Weighted cluster bounds for the spinless t–V model on the edge-centred cubic lattice at n = 1/2

Spinless fermions move on an infinite three-dimensional lattice with sites A, B, C and D in each cell. Each cell's bonds, with the far end's cell offset in brackets, are A–B, A–C, A–D, B–A(1,0,0), C–A(0,1,0), D–A(0,0,1). Coordination numbers are 6 for A, and 2 for B, C and D.

  H = Σ_bonds [−t T_ij + V q_i q_j],

with T_ij = c†_i c_j + h.c. and q_i = n_i − ½. Here t = 1 and V = 6. There are n = 1/2 fermions per site, or 2 per cell, and e is the ground-state energy per site. How well do clusters of 2 to 14 sites bound e from below?

Bounds are rounded outwards (lower ones down, upper ones up). Unless stated otherwise, gaps and percentages come from the printed numbers.

Single bonds. First write H as a sum of two-site operators h.
  6 per cell (1 = A, 2 = B): h = −T_12 + 6 q_1 q_2. With N = 0 to 2 fermions the lowest levels are 1.5, −2.5 and 1.5.
The minima add, so e ≥ 6 × (−2.5)/4 = −3.7500.

Upper bounds come from trial states. Uncorrelated sites, filled at random, have energy 0. A Hartree–Fock state in a doubled cell (densities that differ by up to 0.97 on equivalent sites) gives e ≤ −1.633908. Separate rods holding 5/6 of the bonds, in matrix-product states of bond dimension 50, give e ≤ −1.611030. Large domains of trial states with densities 1/4 and 3/4 give e ≤ −2.331891. A gap is the distance from a lower bound to −2.331891, relative to the energy 2.331891 gained over the uncorrelated sites.

Anderson's clusters. Averaging a ground state over the lattice's symmetries keeps its energy and gives equivalent terms equal means. The equivalent sites are B ~ C ~ D. So if a cluster operator h has the same total coefficient, for each type of term, as one cell of H, then 4e = ⟨h⟩, which is at least the lowest level λ of h over all sectors of particle number. Particle–hole symmetry makes a chemical potential unnecessary. A cluster's means refer to the lowest state of h, or to a mixture if there are several. The table gives the lower bound on e when each total is shared equally, and when the shares are optimized. Sites are named by position, so B100 is site B of cell (1,0,0).
row | sites | shape | bonds | largest sector | equal weights | optimized | gap | seconds
(a) | A000 B000 C000 | path | 2 | 3 | −2.671165 | −2.671165 | 15% | <0.1
(b) | A000 B000 A100 | path | 2 | 3 | −2.671165 | −2.671165 | 15% | <0.1
(c) | A000 B000 C000 D000 | star | 3 | 6 | −2.482051 | −2.482051 | 6.4% | <0.1
(d) | A000 B000 C000 A010 | path | 3 | 6 | −2.806546 | −2.671165 | 15% | <0.1
(e) | B010 C100 A110 B110 C110 | star | 4 | 10 | −2.409161 | −2.409161 | 3.3% | <0.1
(f) | A000 B000 C000 A010 A100 | path | 4 | 10 | −2.601901 | −2.547694 | 9.3% | <0.1
(g) | B011 C101 D110 A111 B111 C111 | star | 5 | 20 | −2.370938 | −2.370938 | 1.7% | <0.1
(h) | A000 B000 C000 D000 A001 A010 | tree | 5 | 20 | −2.629716 | −2.443248 | 4.8% | <0.1
(i) | B011 C101 D110 A111 B111 C111 D111 | star | 6 | 35 | −2.347467 | −2.347467 | 0.67% | <0.1
(j) | A000 B000 C000 A010 B010 A100 C100 A110 | 8-ring | 8 | 70 | −2.492567 | −2.492567 | 6.9% | <0.1
(k) | A011 B011 C101 D110 A111 B111 C111 D111 | tree | 7 | 70 | −2.398534 | −2.337709 | 0.25% | 0.1
(l) | A000 B000 C000 D000 A001 B001 A100 D100 A101 | 8-ring, one dangling site | 9 | 126 | −2.475504 | −2.430803 | 4.2% | 0.3
(m) | A011 B011 C101 D110 A111 B111 C111 D111 A211 | tree | 8 | 126 | −2.436718 | −2.334538 | 0.11% | 0.2
(n) | A001 B001 C001 D010 A011 B011 D011 A101 C101 A111 | 8-ring, two dangling sites | 10 | 252 | −2.452574 | −2.380135 | 2.1% | 0.6
(o) | A011 B011 A101 C101 A110 D110 A111 B111 C111 D111 | tree | 9 | 252 | −2.466274 | −2.333047 | 0.050% | 0.4
(p) | A000 B000 C000 D000 A001 B001 C001 A010 B010 D010 A011 B011 | 8-ring, four dangling sites | 12 | 924 | −2.437824 | −2.413982 | 3.5% | 0.7
(q) | A011 B011 A101 C101 A110 D110 A111 B111 C111 D111 A112 A121 | tree | 11 | 924 | −2.515592 | −2.332486 | 0.026% | 1
(r) | A000 B000 C000 D000 A001 B001 C001 A010 B010 D010 A011 A100 C100 A110 | two 8-rings, one dangling site | 15 | 3432 | −2.449819 | −2.413941 | 3.5% | 14
(s) | A011 B011 C011 A021 B021 C101 A110 D110 A111 B111 C111 D111 A112 A121 | 8-ring, six dangling sites | 14 | 3432 | −2.457837 | −2.332663 | 0.033% | 6
With equal weights (d), (f), (h), (j), (k), (l), (m), (n), (o), (p), (q), (r) and (s) each lose to some smaller cluster. Optimized, (k) with 8 sites beats every equal-weight row. At equal size, optimized (k) beats (j), (m) beats (l), (o) beats (n), (q) beats (p) and (s) beats (r) despite having fewer bonds.

Number the sites as listed, from 1. Row (d) has bonds 12 13 34. Its optimized weights round to
  h = −0.19 T_12 − 3.81 T_13 − 2 T_34 + 11.74 q_1 q_2 + 12.26 q_1 q_3 + 12 q_3 q_4.
With 0, 1, 2, … fermions the lowest levels are about 9.00, −7.08, −10.685, −7.08, 9.00. The proved minimum gives e ≥ −10.684662/4 ≥ −2.671166. A separate certificate, not shown, has less rounded coefficients, and its own minimum over all particle numbers gives −2.671165.

Row (f) has bonds 12 13 25 34. Its optimized weights round to
  h = −3.57(T_12 + T_13)/2 − 2.43(T_25 + T_34)/2 + 27.73(q_1 q_2 + q_1 q_3)/2 + 8.27(q_2 q_5 + q_3 q_4)/2.
The levels are about 9.00, −5.96, −10.191, −10.191, −5.96, 9.00. The proved minimum gives e ≥ −10.190775/4 ≥ −2.547694.

Row (h) has bonds 12 13 14 36 45. Its optimized weights round to
  h = −1.98 T_12 − 2.82(T_13 + T_14)/2 − 1.2(T_36 + T_45)/2 + 5.04 q_1 q_2 + 31.3(q_1 q_3 + q_1 q_4)/2 − 0.34(q_3 q_6 + q_4 q_5)/2.
The levels are about 9.00, −9.772, −9.760, −9.773, −9.760, −9.772, 9.00. The proved minimum gives e ≥ −9.773007/4 ≥ −2.443252. A separate certificate with less rounded coefficients gives −2.443248.

Row (m) has bonds 12 25 35 45 56 57 58 69. In its certificate, h is the sum over rows of the coefficient times the average of the operators.
operators | equal share | mean at equal shares (uncertified) | optimized coefficient, rounded
T_ij, total −6:
  T_12, T_69 | 1/4 | 0.57 | −0.83
  T_25, T_56 | 1/4 | 0.10 | −1.08
  T_35, T_45, T_57, T_58 | 1/2 | 0.14 | −4.09
q_i q_j, total 36:
  q_1 q_2, q_6 q_9 | 1/4 | −0.25 | −0.09
  q_2 q_5, q_5 q_6 | 1/4 | −0.20 | 33.62
  q_3 q_5, q_4 q_5, q_5 q_7, q_5 q_8 | 1/2 | −0.24 | 2.47
The levels are about 9.00, −9.336, −9.338, −9.338, −9.05, −9.05, −9.338, −9.338, −9.336, 9.00. The proved minimum gives e ≥ −9.338256/4 = −2.334564. A separate certificate with less rounded coefficients gives −2.334538. Equal weights let ⟨T_12⟩ exceed ⟨T_25⟩ by 0.47, and the optimum brings both to about 0.11.

Reweighting (m) gains 0.102180, or 97% of its gap at equal weights. By the unrounded bounds of separate runs, reweighting only q_i q_j gives 87% of that gain and only T_ij gives 71%.

Result: −2.332486 ≤ e ≤ −2.331891, a gap of 0.026%. The lower bound comes from row (q), by a separate certificate that is not shown. The best single-domain mean-field energy found, −1.633908, is too high by 0.697983 to 0.698578.